Order of two Bloch levels at X in a tetragonal lattice with space group P4₂/nnm

A particle in the infinite continuum has H = −∇² + V, with

V = 0.3 C₁ − 0.2 C₂ + 0.4 C₃ − 0.6 C₄
C₁ = cos 2z
C₂ = sin x sin z − sin y sin z
C₃ = sin x sin y
C₄ = cos x cos y cos z

The coordinates are the phases bᵢ·r of the cell's reciprocal basis, so ∇² = ∂x² + ∂y² + 0.25∂z², with energies in units of ħ²b₁²/2m. Reciprocal vectors G = (h, j, l) have integer entries, and |G|² = h² + j² + 0.25l².

At Bloch vector k = (1/2, 0, 0), sector A is even under (x, y, z) → (−x, −y, −z), and odd under (−x, y + π, z + π). Sector B is even under (x, −y + π, −z + π), and odd under (−x, −y, −z). Bound their lowest levels, E_A and E_B, and Δ = E_B − E_A.

Bounds are rounded outwards (lower ones down, upper ones up), and each term in a sum's upper bound is rounded up. Percentages and bounds on Δ come from the printed numbers.

Term by term V ≥ −(0.3×1 + 0.2×2 + 0.4×1 + 0.6×1) = −1.7, and subdividing the cell proves V ≥ v = −1.11.

Sector A has symmetrized waves of kinetic energy 0.5, 1.25, 1.25, …, of which 14 are needed.

function | kinetic energy t | mean square
f₁ = cos(x/2) cos z | 0.5 | 1/4
f₂ = cos(x/2) cos y | 1.25 | 1/4
f₃ = sin(x/2) sin 2z | 1.25 | 1/4
f₄ = sin(x/2) sin(y + z) | 1.5 | 1/4
f₅ = sin(x/2) sin(y − z) | 1.5 | 1/4
f₆ = cos(x/2) cos(y + 2z) | 2.25 | 1/4
f₇ = cos(x/2) cos(y − 2z) | 2.25 | 1/4
f₈ = cos(x/2) cos 3z | 2.5 | 1/4
f₉ = cos(3x/2) cos y | 3.25 | 1/4
f₁₀ = sin(3x/2) sin 2z | 3.25 | 1/4
f₁₁ = sin(3x/2) sin(y + z) | 3.5 | 1/4
f₁₂ = sin(3x/2) sin(y − z) | 3.5 | 1/4
f₁₃ = cos(3x/2) cos(y + 2z) | 4.25 | 1/4
f₁₄ = cos(3x/2) cos(y − 2z) | 4.25 | 1/4

C₁f₁ = (1/2) f₁ + (1/2) f₈
C₂f₁ = (1/4) f₃ + (1/4) f₆ − (1/4) f₇ + (1/4) f₁₀
C₃f₁ = (1/4) f₄ + (1/4) f₅ + (1/4) f₁₁ + (1/4) f₁₂
C₄f₁ = (1/4) f₂ + (1/8) f₆ + (1/8) f₇ + (1/4) f₉ + (1/8) f₁₃ + (1/8) f₁₄
Vf₁ = 0.15 f₁ − 0.15 f₂ − 0.05 f₃ + 0.1 f₄ + 0.1 f₅ − 0.125 f₆ − 0.025 f₇ + 0.15 f₈ − 0.15 f₉ − 0.05 f₁₀ + 0.1 f₁₁ + 0.1 f₁₂ − 0.075 f₁₃ − 0.075 f₁₄

So f₁ has energy θ = 0.5 + 0.15 = 0.65, and squared couplings (after normalization) w₂ = 0.15² = 0.0225, w₃ = 0.05² = 0.0025, w₄ = 0.1² = 0.01, w₅ = 0.1² = 0.01, w₆ = 0.125² = 0.015625, w₇ = 0.025² = 0.000625, w₈ = 0.15² = 0.0225, w₉ = 0.15² = 0.0225, w₁₀ = 0.05² = 0.0025, w₁₁ = 0.1² = 0.01, w₁₂ = 0.1² = 0.01, w₁₃ = 0.075² = 0.005625 and w₁₄ = 0.075² = 0.005625. Orthogonal to f₁, H ≥ t + v ≥ 1.25 − 1.11 = 0.14. By the Schur complement, any E below 0.14 with Σ w/(t + v − E) ≤ θ − E is a lower bound. At E = 0.08 the sum is 0.025/0.06 + 0.02/0.31 + 0.01625/1.06 + 0.0225/1.31 + 0.025/2.06 + 0.02/2.31 + 0.01125/3.06 ≤ 0.417 + 0.065 + 0.016 + 0.018 + 0.013 + 0.009 + 0.004 = 0.542, and θ − E = 0.57, so E_A ≥ 0.08. Temple's inequality gives nothing from f₁, since 0.14, the bound on the sector's second level, doesn't exceed θ. V averages 0 in f₂, so f₁ + u f₂ has energy (0.65 − 0.3 u + 1.25 u²)/(1 + u²), and u = 0.24 gives E_A ≤ 0.62.

Sector B starts at t = 0.25, 0.5, 1.25, …, of which ten are needed.

function | t | mean square
g₁ = sin(x/2) | 0.25 | 1/2
g₂ = cos(x/2) sin z | 0.5 | 1/4
g₃ = cos(x/2) sin y | 1.25 | 1/4
g₄ = sin(x/2) cos 2z | 1.25 | 1/4
g₅ = sin(x/2) cos(y + z) | 1.5 | 1/4
g₆ = sin(x/2) cos(y − z) | 1.5 | 1/4
g₇ = cos(3x/2) sin z | 2.5 | 1/4
g₈ = cos(3x/2) sin y | 3.25 | 1/4
g₉ = sin(3x/2) cos(y + z) | 3.5 | 1/4
g₁₀ = sin(3x/2) cos(y − z) | 3.5 | 1/4

C₁g₁ = g₄
C₂g₁ = (1/2) g₂ + (1/2) g₅ − (1/2) g₆ − (1/2) g₇
C₃g₁ = (1/2) g₃ − (1/2) g₈
C₄g₁ = −(1/4) g₅ − (1/4) g₆ + (1/4) g₉ + (1/4) g₁₀
Vg₁ = −0.1 g₂ + 0.2 g₃ + 0.3 g₄ + 0.05 g₅ + 0.25 g₆ + 0.1 g₇ − 0.2 g₈ − 0.15 g₉ − 0.15 g₁₀

Here θ = 0.25, and w₂ = 0.1²/2 = 0.005, w₃ = 0.2²/2 = 0.02, w₄ = 0.3²/2 = 0.045, w₅ = 0.05²/2 = 0.00125, w₆ = 0.25²/2 = 0.03125, w₇ = 0.1²/2 = 0.005, w₈ = 0.2²/2 = 0.02, w₉ = 0.15²/2 = 0.01125 and w₁₀ = 0.15²/2 = 0.01125. E must stay below 0.5 − 1.11 = −0.61. At E = −0.62 the sum is 0.005/0.01 + 0.065/0.76 + 0.0325/1.01 + 0.005/2.01 + 0.02/2.76 + 0.0225/3.01 ≤ 0.500 + 0.086 + 0.033 + 0.003 + 0.008 + 0.008 = 0.638, and θ − E = 0.87, so E_B ≥ −0.62. Temple fails, as −0.61 ≤ θ. V averages 0 in g₄, so g₁ + u g₄ has energy (0.25 + 0.3 u + 0.625 u²)/(1 + 0.5 u²), and u = −0.29 gives E_B ≤ 0.21.

So far −1.24 ≤ Δ ≤ 0.13, which leaves the order open. Now let P project on a sector's n functions of least kinetic energy, listed above or not. Ritz's upper bound ignores the rest. Schur's lower bound keeps the couplings to them, but lowers V to −1.11 among them. Aronszajn's lowers W = V + 1.11 ≥ 0 to WP(PWP)⁻¹PW, and also bounds the second level, which Temple's inequality needs.

sector | n | Ritz (upper) | Schur | Aronszajn | Temple | (upper − best lower)/splitting | time
A | 1 | 0.65 | 0.08 | 0.10 | no bound | 118% | 3 ms
A | 3 | 0.62 | 0.30 | 0.32 | no bound | 64% | 3 ms
A | 7 | 0.585 | 0.527 | 0.530 | 0.412 | 12% | 4 ms
A | 19 | 0.5550 | 0.5537 | 0.5537 | 0.5449 | 0.28% | 5 ms
A | 42 | 0.554023 | 0.553967 | 0.553968 | 0.553234 | 0.012% | 6 ms
A | 95 | 0.55397511 | 0.55397471 | 0.55397471 | 0.55396540 | 8.6×10⁻⁵% | 17 ms
B | 1 | 0.25 | −0.62 | −0.62 | no bound | 186% | 4 ms
B | 4 | 0.15 | −0.01 | 0.01 | −0.69 | 30% | 3 ms
B | 9 | 0.108 | 0.076 | 0.079 | −0.162 | 6.2% | 4 ms
B | 21 | 0.0883 | 0.0870 | 0.0870 | 0.0683 | 0.28% | 5 ms
B | 49 | 0.087301 | 0.087269 | 0.087270 | 0.086305 | 0.0066% | 8 ms
B | 113 | 0.08727350 | 0.08727333 | 0.08727333 | 0.08726443 | 3.6×10⁻⁵% | 23 ms

Hence −0.46670178 ≤ Δ ≤ −0.46670121, and B is lower. Among all the levels at this k (uncertified), E_A is shared by bands 5 and 6 and E_B is shared by bands 1 and 2.

First-order perturbation theory gives Δ = −0.4. Second order gives 0.65 − 0.025/0.75 − 0.02/1 − 0.01625/1.75 − 0.0225/2 − 0.025/2.75 − 0.02/3 − 0.01125/3.75 ≈ 0.5574 for A, which is provably too high, by about 0.73% of |Δ|. For B it gives 0.25 − 0.005/0.25 − 0.065/1 − 0.0325/1.25 − 0.005/2.25 − 0.02/3 − 0.0225/3.25 ≈ 0.1232, which is provably too high, by about 7.7% of |Δ|.

Against E_B ≈ 0.0873, at n = 9 the Ritz value, 0.1078, is 0.0205 too high and the Schur bound, 0.0769, is 0.0104 too low. The omitted part of the state has mean kinetic energy 3.1 and mean potential −0.2 (uncertified), where the bound assumes −1.11. Giving every omitted function the least of their kinetic energies, 2.5, makes the Schur bound 0.0615, which multiplies its error by 2.5. Using the floor −1.7 instead makes the Schur bound 0.0613, which multiplies its error by 2.5.